Density-matrix conditions for a seven-site piece of the square lattice in the attractive Hubbard model

The sites, with one orbital each, lie on a square grid:

 1   2
 3   4   5
     6   7

The eight nearest-neighbour bonds are 1–2, 3–4–5, 6–7, 1–3, 2–4, 4–6 and 5–7. The Hamiltonian is H = −t Σ hᵢⱼ + U Σ nᵢ↑nᵢ↓, where hᵢⱼ = Σσ (c†ᵢσ cⱼσ + h.c.) hops along a bond. Here t = 1 and U = −2, so energies are in units of t.

We bound E₀, the lowest energy of this finite lattice model with five electrons and any spin, by minimizing ⟨H⟩ under conditions that every two-electron density matrix obeys. The dual solutions are verified in interval arithmetic.

Bounds are rounded outwards (lower ones down, upper ones up, after a tiny safety margin that can shift even round values). Gaps, gains and their percentages come from the printed numbers, and those marked ≤ are rounded up.

The one-electron levels are ±2.449, ±1.414 and 0 (three times), so five free electrons leave an open shell, with one in the three orbitals at 0. The best determinant found gives E₀ ≤ −9.685 and a Lanczos vector of spin 1/2 over 735 determinants gives E₀ ≤ −9.956, a correlation energy of 0.271.

Averaged over spin rotations and the eight permutations of the sites that preserve H, the one- and two-electron density matrices have 156 distinct entries, which fix ⟨H⟩ and are tied by ⟨Σnᵢ⟩ = 5 and ⟨c†c(Σnᵢ − 5)⟩ = 0. Condition D asks for ⟨A†A⟩ ≥ 0 for every combination A of products cc, which gives blocks of 28 singlet and 21 triplet pairs. Alone, it lets all 10 electron pairs take the ground state of two electrons with the one-body terms divided by 4. That energy is at least −2.3315 for a singlet and −0.9660 for a triplet, so E₀ ≥ 10×(−2.3315) = −23.3150. This puts 3.62 electrons in one orbital.

Q does the same for c†c†, and G for c†c less a constant, with 49 charge and 49 spin operators. T1 and T2 ask for ⟨A†A + AA†⟩ ≥ 0 with A made of ccc or of c†cc, in which three-electron terms cancel; T2 has 343 spin-½ and 147 spin-3/2 operators. Symmetry splits the blocks further.

conditions | largest block | seconds | E₀ ≥ | gap/correlation energy
DQ | 11 | 0.09 | −21.897 | 4406%
DG | 15 | 0.1 | −10.386 | 159%
DQG | 15 | 0.2 | −10.341 | 142%
DQG + T1 | 30 | 0.3 | −10.271 | 116%
DQG + T2 terms within a bond | 15 | 0.2 | −10.341 | 142%
DQG + T2 terms on any two sites | 39 | 0.3 | −10.322 | 135%
DQG + T1 + T2 | 93 | 1.9 | −10.204 | 92%
DQG at Sᶻ = ½, without the spin average | 29 | 0.8 | −10.003 | 17%

The optima found violate the missing conditions by these lowest eigenvalues, for A with a unit vector of coefficients over distinct products of spin orbitals.

optimum | Q (singlet, triplet) | G (charge, spin) | T1 (spin ½, 3/2) | T2 (spin ½, 3/2)
D | −1.0, −1.0 | −1.5, −5.4 | −1.2, −1.2 | −5.4, −5.4
DQ | imposed | −1.4, −1.6 | −0.43, −0.40 | −1.6, −1.7
DG | −0.093, ≥ 0 | imposed | −0.094, −0.051 | −0.13, −0.067
DQG | imposed | imposed | −0.033, −0.032 | −0.044, −0.021
DQG + T1 | imposed | imposed | imposed | −0.018, −0.013

A most violated T2 operator at the DQG optimum has 1%, 39% and 60% of its weight on one, two and three sites. Of the 0.137 that T1 and T2 gain together, T1 alone brings 51% and T2 within bonds 0%. Taking one block out of DQG lowers its unrounded bound by 11.227 for G's spin block, 0.073 for D's triplets, 0.045 for Q's singlets, 0.036 for D's singlets and 0.023 for G's charge block, and by under 0.001 for Q's triplets. Some of the uncertified optimal moments compare with the symmetry-averaged trial state's as follows.

moment | DQ | DQG | all five | trial state
⟨n₁⟩ | 0.650 | 0.829 | 0.786 | 1.088
⟨n₂⟩ | 0.746 | 0.629 | 0.649 | 0.441
⟨n₄⟩ | 0.718 | 0.825 | 0.834 | 1.060
⟨n₁↑n₁↓⟩ | 1.253 | 0.286 | 0.271 | 0.335
⟨n₂↑n₂↓⟩ | 1.440 | 0.208 | 0.218 | 0.085
⟨n₄↑n₄↓⟩ | 1.339 | 0.269 | 0.259 | 0.292
⟨h₁₂⟩ | 0.328 | 0.991 | 0.946 | 1.049
⟨h₂₄⟩ | 0.344 | 0.757 | 0.768 | 0.790
⟨S₁·S₂⟩ | −0.032 | −0.075 | −0.072 | −0.079
⟨S₂·S₄⟩ | −0.036 | −0.043 | −0.047 | −0.045
natural occupation 2 | 0.890 | 1.819 | 1.688 | 1.924
natural occupation 3 | 0.803 | 0.511 | 0.502 | 1.000
natural occupation 4 | 0.803 | 0.346 | 0.404 | 0.036

As the electron number N varies, the first three rungs give these lower bounds.

N | best determinant | trial spin | E₀ ≤ | DQ | DG | DQG | last gap/correlation energy
2 | −5.31928 | 0 | −5.43181 | −5.43182 | −5.43182 | −5.43182 | ≤0.01%
3 | −6.917 | 1/2 | −7.076 | −8.898 | −7.180 | −7.174 | 62%
4 | −8.905 | 0 | −9.254 | −14.348 | −9.282 | −9.279 | 7.2%
5 | −9.685 | 1/2 | −9.956 | −21.897 | −10.386 | −10.341 | 142%
6 | −11.170 | 0 | −11.421 | −31.375 | −11.550 | −11.517 | 38%
7 | −11.676 | 1/2 | −11.956 | −42.001 | −12.572 | −12.549 | 212%